Lehmann's bounds on two ¹Σ⁺ levels of two electrons on three charges 5/4 (line with spacings R and 2R, R = 2.5 bohr)

Two electrons move in the continuum around fixed point charges: X(1), X(2) and X(3) lie on a line in that order, with spacings R and 2R, where R = 2.5. In atomic units Ĥ = h₁ + h₂ + 1/r₁₂, with h = −∇²/2 − (5/4)/r_X(1) − (5/4)/r_X(2) − (5/4)/r_X(3). Energies omit the Coulomb energy among the centres, (25/16)/2.5 + (25/16)/5 + (25/16)/7.5 ≈ 1.146. The point group is C∞v, of whose rotations about the z axis only multiples of 45° are used to sort the states. In the sector ¹Σ⁺ (totally symmetric), the levels are E₀ ≤ E₁ ≤ …, with each multiplet counted once. Enclose the lowest few together.

Energy bounds are rounded outwards (lower ones and ρ down, upper ones up), and certified gaps are rounded up. The height above E₀ and its percentage come from the printed bounds.

The states of h below −0.336 are counted by the eigenvalues above 1 of its Birman–Schwinger kernel. Expanding that in 1518 Sturmians, with a bound on the rest, shows that eigenvalue number 27 is at most 0.994, so there are only 26: 10×σ + 5×π + 2×δ + φ. Gaussian orbitals |i⟩ approximate those, and 4×σ + 3×π more allow for correlation. Bounds on their residuals prove h ≥ Σ eᵢ|i⟩⟨i| − 0.336(1 − P), where P projects on all 36. These are the main ones used below, with their radius about the centre of charge, their mean inverse distance from each kind of centre (which shows where they sit) and their e:

orbital | √⟨r²⟩ | ⟨1/r_X(1)⟩ | ⟨1/r_X(2)⟩ | ⟨1/r_X(3)⟩ | e
1σ | 2.37 | 0.74 | 0.97 | 0.17 | −1.6122
2σ | 2.98 | 0.98 | 0.76 | 0.17 | −1.3138
3σ | 4.25 | 0.15 | 0.22 | 1.23 | −1.2038
4σ | 3.3 | 0.25 | 0.42 | 0.34 | −0.7453

Without repulsion a configuration has its bare energy, the sum of its e. A state with an electron outside P is only known to lie above −1.6122 − 0.336 = −1.9482, a ceiling on every bound from these orbitals. Bazley's projection restores part of the repulsion: by Cauchy–Schwarz, 1/r₁₂ is at least the operator that is (Q r₁₂ Q)⁻¹ on a set Q of configurations and 0 elsewhere, so that replacement lowers every level.

Alone in Q, a configuration is lifted by 1/⟨r₁₂⟩, which is less than its true ⟨1/r₁₂⟩, while the others stay at their bare energies. The lowest few are:

sector | configuration | bare | ⟨r₁₂⟩ | bare + 1/⟨r₁₂⟩ | ⟨1/r₁₂⟩
¹Σ⁺ | (1σ)² | −1.6122 − 1.6122 = −3.2244 | 2.022 | −2.73 | 0.664
¹Σ⁺ | 1σ 2σ | −1.6122 − 1.3138 = −2.9260 | 1.732 | −2.35 | 0.801
¹Σ⁺ | 1σ 3σ | −1.6122 − 1.2038 = −2.8160 | 5.955 | −2.65 | 0.187
¹Σ⁺ | (2σ)² | −1.3138 − 1.3138 = −2.6276 | 2.455 | −2.22 | 0.615
¹Σ⁺ | 2σ 3σ | −1.3138 − 1.2038 = −2.5176 | 6.325 | −2.36 | 0.190
¹Σ⁺ | (3σ)² | −1.2038 − 1.2038 = −2.4076 | 1.877 | −1.87 | 0.762
¹Σ⁺ | 1σ 4σ | −1.6122 − 0.7453 = −2.3575 | 3.998 | −2.11 | 0.356

That projection supplies a ρ ≤ Eₙ. Take the lowest n Ritz functions ψ of K correlated Gaussians, with upper bounds λ and residuals r = (Ĥ − λ)ψ. If their matrix of (Ĥ − x)(Ĥ − ρ) has k negative eigenvalues, then at least k levels lie between x and ρ, so Eₙ₋ₖ > x. That is Lehmann's bound. Even with half its kinetic energy, h is certified to stay above −2.8. So with T the electrons' kinetic energy and any s > 0, Ĥ + c ≥ (T + s)/2 for c = 5.6 + s/2. Dividing the product by Ĥ + c gives a weighted bound, in which (ρ + c)μ takes the place of ‖r‖² when x is near λ, for a certified μ ≥ 2⟨r|(T + s)⁻¹|r⟩. For comparison, "one by one" estimates the gap from applying that to single functions from the top down, each taking as its ρ the better of the result for the level above and Bazley's bound on it.

¹Σ⁺ has 14·15/2 (σ⊗σ) + 8·9/2 (π⊗π) + 2·3/2 (δ⊗δ) + 1·2/2 (φ⊗φ) = 145 configurations. With Q made from the lowest orbitals:

orbitals | size of Q | E₀ ≥ | E₁ ≥ | E₂ ≥
1 | 1 | −2.9260 | −2.8160 | −2.7300
2 | 3 | −2.8160 | −2.7249 | −2.5176
3 | 6 | −2.7252 | −2.6470 | −2.3588
5 | 7 | −2.7226 | −2.6470 | −2.3587
7 | 16 | −2.7159 | −2.6452 | −2.3554
12 | 27 | −2.7135 | −2.6449 | −2.3541
18 | 47 | −2.7106 | −2.6445 | −2.3535
26 | 74 | −2.7100 | −2.6443 | −2.3532
31 | 98 | −2.7054 | −2.6440 | −2.3524
36 | 145 | −2.6956 | −2.6435 | −2.3516

Take n = 2, ρ = −2.352, s = 1 and c = 6.1. In brackets is each Ritz value's gap to its weighted lower bound, with both rounded outwards:

K | λ₀ | λ₁ | seconds
8 | −2.623 (1.293) | −2.564 (1.008) | 0.3
16 | −2.651 (0.442) | −2.616 (0.430) | 0.6
32 | −2.668 (0.093) | −2.629 (0.106) | 1.2
64 | −2.671 (0.014) | −2.632 (0.016) | 2.8
128 | −2.6720 (0.0015) | −2.6332 (0.0015) | 8.6
256 | −2.67210 (0.00013) | −2.63325 (0.00016) | 32

At K = 256, the certified gaps compare with the estimates from the matrix's diagonal alone:

level | ‖r‖²/(ρ − λ) | unweighted gap | μ(ρ + c)/(ρ − λ) | weighted gap | one by one
E₀ | 0.0383/0.32010 ≈ 0.12 | 0.14 | 1.05×10⁻⁵·3.748/0.32010 ≈ 0.00012 | 0.00013 | 0.00094
E₁ | 0.0465/0.28125 ≈ 0.17 | 0.16 | 1.11×10⁻⁵·3.748/0.28125 ≈ 0.00015 | 0.00016 | 0.00015

level | leading configurations (uncertified) | best enclosure | height above E₀
E₀ | (1σ)² 79%, 1σ 3σ 9% | [−2.67223, −2.67210] | —
E₁ | 1σ 3σ 87%, (1σ)² 7% | [−2.63341, −2.63325] | [0.03869, 0.03898] (±0.37%)